Four estimates tested against bounds for the Bose–Hubbard model on a pentagonal bipyramid

The bonds ⟨ij⟩ are 1–2, 1–5, 1–6, 1–7, 2–3, 2–6, 2–7, 3–4, 3–6, 3–7, 4–5, 4–6, 4–7, 5–6, 5–7. N bosons have H = −Σ t(bᵢ†bⱼ + bⱼ†bᵢ) + Σ U nᵢ(nᵢ − 1)/2. On which side of the lowest eigenvalue E₀ do the usual estimates from three moments of a state φ fall?
  (a) N = 2; t = 2; U = −1; φ is built from a configuration of lowest energy
  (b) N = 2; t = 1; U = 8 on sites 6, 7 and 2 elsewhere; φ is built from a configuration of lowest energy

Bounds are rounded outwards (lower ones down, upper ones up), while estimates and Ritz values are rounded to the nearest. Percentages come from the rounded numbers as printed.

(a) Use the symmetric wavefunction ψ of the N positions, labelled by the sites' occupations. A hop from a site with n bosons then carries a factor n. No off-diagonal element is positive, so by Perron–Frobenius some ground state is nonnegative and has every symmetry. Up to the site permutations (1 2 3 4 5), (6 7) and (1 2)(3 5), the amplitudes (with their weights) are ψ₁ on 2000000 (5), ψ₂ on 1100000 (10), ψ₃ on 1010000 (10), ψ₄ on 1000010 (20), ψ₅ on 0000020 (2), ψ₆ on 0000011 (2). The weight w counts the configurations that share an amplitude, times N!/Π nᵢ!. H is symmetric for the squared norm Σ wψ², and ⟨H⟩ = Σ wψ(Hψ)/Σ wψ². On the amplitudes, H acts as
  (Hψ)₁ = −ψ₁ − 8ψ₂ − 8ψ₄
  (Hψ)₂ = −4ψ₁ − 4ψ₃ − 8ψ₄
  (Hψ)₃ = −4ψ₂ − 4ψ₃ − 8ψ₄
  (Hψ)₄ = −2ψ₁ − 4ψ₂ − 4ψ₃ − 4ψ₄ − 2ψ₅ − 2ψ₆
  (Hψ)₅ = −20ψ₄ − ψ₅
  (Hψ)₆ = −20ψ₄

φ = (1, 0, 0, 0, 0, 0) has Hφ = (−1, −4, 0, −2, 0, 0) and H²φ = (49, 20, 32, 26, 40, 40). Its means of H, H² and H³ are −5/5, 245/5, −2085/5, so its energy is η = −1, with variance σ² = 48 and third central moment κ = −272. In the span of φ and Hφ, the Ritz values are η + y ± √(y² + σ²) with y = κ/(2σ²), here −23/6 ± √(289/36 + 48) ≈ −11.319, 3.652, and φ's squared overlap with the lower state is p = [1 + y/√(y² + σ²)]/2 ≈ 0.311.

For any positive ψ, the lowest level is a weighted average of the entry-by-entry ratios Hψ/ψ, as the overlap of ψ with that nonnegative ground state shows. So the least ratio is a lower bound (Barta), while ⟨H⟩ is an upper bound. ψ = (40, 38, 38, 44, 54, 51) gives Hψ = (−696, −664, −656, −770, −934, −880), with ratios of about −17.4, −17.47, −17.26, −17.5, −17.30, −17.25. The least gives E₀ ≥ −35/2 = −17.5, and ⟨H⟩ = (−139200 − 252320 − 249280 − 677600 − 100872 − 89760)/(8000 + 14440 + 14440 + 38720 + 5832 + 5202) ≤ −17.4184.

Hence −17.5 ≤ E₀ ≤ −17.4184, a gap of 0.50% of the trial energy's depth below the best unsymmetrized configuration (at −1). Numerically (uncertified) E₀ ≈ −17.4189, so the lower bound has over 99% of the slack.

Set against that enclosure, the estimates from φ (with the Ritz values and p unrounded) are
  Weinstein, η − σ: −7.928, above E₀
  Temple, η − σ²/(β − η) with the upper Ritz value for β: −11.319, above E₀
  Davidson, which multiplies the lower Ritz value's gain on η by 2 − p: −18.431, below E₀
  connected moments, η − σ⁴/κ: 7.471, above E₀
Temple's formula has returned the lower Ritz value, an upper bound: it needs a β that is at most the second level. Weinstein's interval η ± σ always holds some level, but here not the lowest.

(b) Now
  (Hψ)₁ = 2ψ₁ − 4ψ₂ − 4ψ₄
  (Hψ)₂ = −2ψ₁ − 2ψ₃ − 4ψ₄
  (Hψ)₃ = −2ψ₂ − 2ψ₃ − 4ψ₄
  (Hψ)₄ = −ψ₁ − 2ψ₂ − 2ψ₃ − 2ψ₄ − ψ₅ − ψ₆
  (Hψ)₅ = −10ψ₄ + 8ψ₅
  (Hψ)₆ = −10ψ₄

φ = (0, 1, 0, 0, 0, 0) has Hφ = (−4, 0, −2, −2, 0, 0) and H²φ = (0, 20, 12, 12, 20, 20). Its means of H, H² and H³ are 0/10, 200/10, −720/10, so η = 0, with σ² = 20 and κ = −72. The Ritz values are −9/5 ± √(81/25 + 20) ≈ −6.621, 3.021, and p ≈ 0.313.

ψ = (34, 41, 43, 46, 29, 56) gives Hψ = (−280, −338, −352, −379, −228, −460), with ratios of about −8.24, −8.24, −8.19, −8.24, −7.86, −8.21. The least gives E₀ ≥ −338/41 ≥ −8.2440, and ⟨H⟩ = (−47600 − 138580 − 151360 − 348680 − 13224 − 51520)/(5780 + 16810 + 18490 + 42320 + 1682 + 6272) ≤ −8.2203.

Hence −8.2440 ≤ E₀ ≤ −8.2203, a gap of 0.29% of the trial energy's depth below the best unsymmetrized configuration (at 0). Numerically E₀ ≈ −8.2206, so the lower bound has 99% of the slack.

Set against that enclosure, the estimates from φ (with the Ritz values and p unrounded) are
  Weinstein: −4.472, above E₀
  Temple: −6.621, above E₀
  Davidson: −11.167, below E₀
  connected moments: 5.556, above E₀